A band-filling lower bound for the attractive Hubbard model on the cubic lattice of linked octahedra at n = 5/3

Spin-½ electrons move on an infinite three-dimensional lattice with sites A, B, C, D, E and F in each cell. Each cell's bonds, with the far end's cell offset in brackets, are of two types:
  α: A–B, A–C, A–E, A–F, B–C, B–D, B–F, C–D, C–E, D–E, D–F, E–F
  β: A–D(1,0,0), B–E(0,1,0), C–F(0,0,1)
Each site has five bonds.

  H = −Σ_bonds t T_ij + Σ_sites U d_i,

with T_ij = Σ_σ (c†_iσ c_jσ + h.c.), n_i = n_i↑ + n_i↓ and d_i = n_i↑ n_i↓. Here t = 1 and U = −3. There are n = 5/3 electrons per site, or 10 per cell, and e is the ground-state energy per site. How well does Pauli's principle for the Hubbard operators bound e?

Bounds are rounded outwards (lower ones down, upper ones up). Gaps and percentages come from the printed numbers.

All sites are equivalent, so a ground state averaged over lattice symmetries and spin rotations has ⟨n_iσ⟩ = 5/6. Split c_σ into ξ_σ = c_σ(1 − n_−σ) and η_σ = c_σ n_−σ. Their mean anticommutators are 1/6 and 5/6, with no cross term. On a site Σ_σ η†η = 2d and ξ†η = 0, so for any μ and λ, H − μN is a quadratic form in (ξ, η). Each level ε of the hopping matrix gives it the block [[ε − μ, ε − λ], [ε − λ, ε − μ − 1.5]]. Since 0 ≤ A†A ≤ {A, A†} for any sum A of these operators, the matching block of occupations lies between 0 and diag(1/6, 5/6). Its least energy f is the sum of the negative eigenvalues of that diagonal matrix times the form's block. They solve E² − τE + D = 0, with τ the product's trace and D its determinant. With both spins,
  e ≥ (5/3)μ + 2 avg f(ε),
where avg is the mean over the levels.

Let w sum the products of t over the walks of j steps from A to each site. By j:
    1: 1 on B, C, E, F, D(1,0,0). Σw² = 5.
    2: 5 on A; 4 on D; 2 on B, C, E, F; 1 on B(0,−1,0), C(0,0,−1), F(0,0,1), E(0,1,0), B(1,0,0), C(1,0,0), E(1,0,0), F(1,0,0). Σw² = 65.
    3: 14 on 4 sites; 9 on D(1,0,0); 8 on A, D; 4 on A(−1,0,0), A(1,0,0); 2 on 8 sites; 1 on 20 sites. Σw² = 1077.
    4: 65 on A; 60 on D; 46 on 4 sites; 18 on 8 sites; 16 on D(1,0,0); 8 on A(−1,0,0), A(1,0,0); 4 on 25 sites; 2 on 8 sites; 1 on 24 sites. Σw² = 19721.
    5: 235 on 4 sites; 200 on A; 192 on D; 137 on D(1,0,0); 76 on A(−1,0,0), A(1,0,0); 62 on 8 sites; 32 on 4 sites; 31 on 12 sites; 23 on 4 sites; 16 on 9 sites; 8 on 5 sites; 5 on 24 sites; 4 on 16 sites; 2 on 8 sites; 1 on 32 sites. Σw² = 380125.
    6: 1077 on A; 1016 on D; 924 on 4 sites; 448 on D(1,0,0); 360 on 8 sites; 256 on A(−1,0,0), A(1,0,0); 148 on 4 sites; 146 on 8 sites; 144 on 4 sites; 129 on 8 sites; 92 on D(2,0,0); 84 on 4 sites; 70 on 4 sites; 64 on D(−1,0,0); 41 on 16 sites; 39 on 8 sites; 22 on 8 sites; 16 on 10 sites; 12 on 8 sites; 10 on 16 sites; 8 on 4 sites; 6 on 12 sites; 5 on 8 sites; 4 on 24 sites; 2 on 8 sites; 1 on 40 sites. Σw² = 7560057.
The moment M_j = avg ε^j is (−1)^j w at the start, and M_2j = Σw². These and longer walks give M_1 = 0, M_2 = 5, M_3 = −8, M_4 = 65, M_5 = −200, M_6 = 1077, M_7 = −4144 and M_8 = 19721.

A site's |t| add up to 5, so x = ε/5 lies in [−1, 1], and any polynomial p(x) ≤ f there gives a bound. It suffices that p ≤ 0, p ≤ τ and p² − τp + D ≥ 0, which exact root isolation confirms. The mean of x^j is M_j/5^j.
  μ = 1.1, λ = 1.7: τ = ε − 2.35, D = −(1/24)ε − 1/240, p = −1.894x² + 4.242x − 2.426, and 11/6 + 2(−2.426 − 1.894 × 0.2) gives e ≥ −3.7763.
  μ = 1.1, λ = 1.6: τ = ε − 2.35, D = −(5/72)ε + 1/24, p = −1.633x⁴ − 2.316x³ − 0.608x² + 5.151x − 2.358, and 11/6 + 2(−2.358 − 0.608 × 0.2 − 2.316 × (−0.064) − 1.633 × 0.104) gives e ≥ −3.1691.
  μ = 1.2, λ = 1.9: τ = ε − 2.45, D = −(1/72)ε − 37/720, p = −2.531x⁶ − 4.257x⁵ − 1.617x⁴ + 0.174x³ − 0.043x² + 4.917x − 2.474, and 2 + 2(−2.474 − 0.043 × 0.2 + 0.174 × (−0.064) − 1.617 × 0.104 − 4.257 × (−0.064) − 2.531 × 0.068928) gives e ≥ −3.1279.
For the last, with each entry rounded from its exact value:
ε | τ | D | roots | f | p
−5 | −7.450 | 0.018 | −7.448, −0.002 | −7.450 | −7.499
−3.75 | −6.2000 | 0.0007 | −6.1999, −0.0001 | −6.2000 | −6.2112
−2.5 | −4.950 | −0.017 | −4.953, 0.003 | −4.953 | −4.973
−1.25 | −3.700 | −0.034 | −3.709, 0.009 | −3.709 | −3.711
0 | −2.450 | −0.051 | −2.471, 0.021 | −2.471 | −2.474
1.25 | −1.200 | −0.069 | −1.255, 0.055 | −1.255 | −1.256
2.5 | 0.050 | −0.086 | −0.270, 0.320 | −0.270 | −0.278
3.75 | 1.300 | −0.103 | −0.075, 1.375 | −0.075 | −0.709
5 | 2.550 | −0.121 | −0.047, 2.597 | −0.047 | −5.831

Upper bounds come from trial states. Uncorrelated sites, filled at random so as to minimize just the on-site terms, have energy −2.5. A BCS state (on-site pair amplitudes up to 0.21) gives e ≤ −3.0216. Separate rods holding 13/15 of the bonds, in matrix-product states of bond dimension 50, give e ≤ −2.9619. A gap is the distance from a lower bound to −3.0216, relative to the energy −2.5 + 3.0216 = 0.5216 gained over the uncorrelated sites.

Higher degrees use longer walks:
highest degree allowed | μ | λ | lower bound | gap | seconds
2 | 1.1 | 1.7 | −3.7763 | 145% | 0.3
4 | 1.1 | 1.6 | −3.1691 | 28% | 0.2
6 | 1.2 | 1.9 | −3.1279 | 20% | 0.2
8 | 1.22 | 1.86 | −3.1188 | 19% | 0.2
12 | 1.19 | 1.81 | −3.1158 | 18% | 0.4
16 | 1.17 | 1.81 | −3.1135 | 18% | 0.5
24 | 1.17 | 1.81 | −3.1132 | 18% | 2

Bounding the two parts of H separately gives −0.9064 for the free band (at degree 24) and −2.5 for the on-site term, or −3.4064 together, a gap of 74%. The table's last row closes 76% of that. With λ = μ, so that no multiple of ξ†η = 0 is added to H − μ Σ c†c, degree 24 gives −3.1957 in place of −3.1132.

Anderson's bound instead spreads one cell of H − μN over equivalent terms of an operator h on the sites A000 B000 C000 D000 E000 F001, numbered from 1, and takes its lowest level over all particle numbers. Sites are named by position, so B100 is site B of cell (1,0,0). The best weights, at μ = 0.61, round to
  h = −3.62(T_12 + T_15 + T_24 + T_45)/4 − 8.38(T_13 + T_23 + T_34 + T_35)/4 − 3 T_36 − 5.43(d_1 + d_2 + d_4 + d_5)/4 − 10.62 d_3 − 1.95 d_6 − 2.89(n_1 + n_2 + n_4 + n_5)/4 + 0.27 n_3 − 1.04 n_6.
With 0, 1, 2, … electrons the lowest levels are about 0.00, −6.22, −15.80, −17.59, −20.14, −21.10, −22.77, −23.69, −25.339, −25.08, −25.350, −25.05, −25.320. The proved minimum gives e ≥ [−25.3500 + 0.61 × 10]/6 ≥ −3.2084.
Below, n varies, and new upper bounds are from mean-field states.
n | separate parts | degree 24 | cluster | upper bound
1 | −3.2724 | −2.7548 | −2.9868 | −2.5663
5/4 | −3.4940 | −2.9977 | −3.3253 | −2.8269
3/2 | −3.5139 | −3.1091 | −3.3089 | −2.9803
5/3 | −3.4064 | −3.1132 | −3.2084 | −3.0216
7/4 | −3.3265 | −3.0982 | −3.1563 | −3.0276
The cluster never beats the degree-24 bound here.

Result: −3.1132 ≤ e ≤ −3.0216, a gap of 18%. The lower bound comes from band filling at degree 24, by a separate certificate that is not shown.